Quantum bond vibrations in an acyclic C₁₄H₁₆ skeleton

In a Su–Schrieffer–Heeger model without Coulomb terms, 14 π electrons in all, each of spin ½, move on 14 carbon atoms, bonded along 1–2–3–4–5–6–7–8–9, 3–14, 4–13, 5–10–11–12. The one-electron matrix h has −t on each of the 13 bonds, and each t is the coordinate of its own untruncated oscillator, with the potential (t − 1)²/κ and the quantum ω. In units of an unstrained bond's hopping, κ = 0.6 and ω = 0.2. Enclose the ground energy E, counted from the free oscillators' zero-point energy.

Bounds are rounded outwards (lower ones down, upper ones up), and both terms of a bond's energy are rounded so as to lower it. The tables' gaps come from the printed numbers.

At t = 1, det(x + h) = x¹⁴ − 13x¹² + 63x¹⁰ − 144x⁸ + 161x⁶ − 83x⁴ + 17x² − 1. The occupied Hückel levels are −2.235, −1.771, −1.537, −1.197, −0.833, −0.531, −0.311, which before rounding give −16.829. A Lewis structure that doubles 1–2, 3–14, 4–13, 5–10, 6–7, 8–9, 11–12, at t = 1.6, gives E ≤ −7·2.6 = −18.2.

At any geometry the electrons' energy is at least −tr|X|, with X = h − μ, and tr|X| ≤ tr(A + XA⁻¹X)/2 for every matrix A > 0. That is quadratic in the t's, so H lies above a set of softened harmonic oscillators. For μ = 0 and a diagonal A, each atom adds −A/2. A bond gains −ct², with c the mean of 1/A on its two atoms, and its ground energy is −c/(1 − κc) + (ω/2)(√(1 − κc) − 1).
A = 2, as in McClelland's bound, gives E ≥ −14·1 − 13(0.7143 + 0.0164) = −23.4991. Better, take A = 1.5 on the five atoms with one bond, 2 on the six atoms with two bonds and 2.4 on the three atoms with three bonds:
three bonds of type 1–2: c = 7/12, 1 − κc = 13/20, energy −0.8975 − 0.0194
two bonds of type 1–3: c = 13/24, 1 − κc = 27/40, energy −0.8025 − 0.0179
three bonds of type 2–2: c = 1/2, 1 − κc = 7/10, energy −0.7143 − 0.0164
three bonds of type 2–3: c = 11/24, 1 − κc = 29/40, energy −0.6322 − 0.0149
two bonds of type 3–3: c = 5/12, 1 − κc = 3/4, energy −0.5556 − 0.0134
So E ≥ −(5·1.5 + 6·2 + 3·2.4)/2 − 3·0.9169 − 2·0.8204 − 3·0.7307 − 3·0.6471 − 2·0.569 = −23.0129.

From above, relaxing the bonds to t = 1 + κp, with p the bond order, moves the levels to −2.96, −2.45, −2.16, −1.73, −1.30, −0.92, −0.59, at an elastic cost of 3.734. From the unrounded levels, that determinant gives E ≤ −20.482, and mixing in states with one phonon and one electron–hole pair gives E ≤ −20.540 (20 ms). The unrounded levels' HOMO–LUMO gap goes from 0.621 to 1.173. The tables give upper minus lower bound relative to the upper bound's gain over Hückel, here 3.711. The choice A = |X|, with μ at the Fermi level, makes the inequality exact at one geometry. At the relaxed one its diagonal is 1.46, 1.88, 2.14, 2.14, 2.07, 1.77, 1.76, 1.91, 1.41, 1.68, 1.92, 1.38, 1.34, 1.35. The first two rows are worked above, and each later bound is a separate certificate with a full matrix A.
A | E ≥ | gap
a number | −23.4991 | 80%
by number of bonds | −23.0129 | 67%
|X| with every t ≈ 1.39 | −21.400 | 23%
|X| at the relaxed geometry | −20.809 | 7.2%
optimized (30 ms) | −20.802 | 7.1%

At the relaxed geometry the comparison potential touches the true one and is convex, so for classical nuclei that geometry is the global minimum (to 10⁻⁶ in energy). The optimized A leaves frequencies of 0.63, 0.66, 0.68, 0.69, 0.71, 0.74, 0.75, 0.80, 0.82, 0.83, 0.84, 0.85, 0.87 times ω. Against the determinant it loses 0.320, 1.9% of that in the potential's minimum and 98.1% in zero-point energy, while the phonon admixture gains 0.058. Uncertified:
bonds | Hückel p | relaxed t | mean t in the lower bound
1–2 | 0.91 | 1.56 | 1.55
2–3 | 0.41 | 1.21 | 1.21
3–4 | 0.38 | 1.19 | 1.19
3–14 | 0.83 | 1.53 | 1.52
4–5 | 0.40 | 1.21 | 1.21
4–13 | 0.83 | 1.53 | 1.51
5–6 | 0.48 | 1.25 | 1.26
5–10 | 0.70 | 1.47 | 1.44
6–7 | 0.78 | 1.50 | 1.48
7–8 | 0.49 | 1.24 | 1.25
8–9 | 0.87 | 1.55 | 1.54
10–11 | 0.51 | 1.26 | 1.27
11–12 | 0.85 | 1.54 | 1.53

one change | range of relaxed t | E ≥, relaxed A | E ≥, optimized A | E ≤ | gap
ω = 0.03 | as above | −20.532 | −20.532 | −20.492 | 1.1%
ω = 0.3 | as above | −20.972 | −20.957 | −20.566 | 10%
ω = 0.5 | as above | −21.297 | −21.259 | −20.612 | 17%
ω = 1 | as above | −22.111 | −21.977 | −20.706 | 33%
κ = 0.1 | 1.04 to 1.09 | −17.497 | −17.496 | −17.439 | 9.3%
κ = 0.2 | 1.07 to 1.18 | −18.162 | −18.160 | −18.053 | 8.7%
κ = 0.3 | 1.10 to 1.28 | −18.825 | −18.822 | −18.670 | 8.3%
κ = 1.2 | 1.33 to 2.15 | −24.787 | −24.778 | −24.368 | 5.4%
κ = 1.5 | 1.39 to 2.44 | −26.790 | −26.781 | −26.320 | 4.9%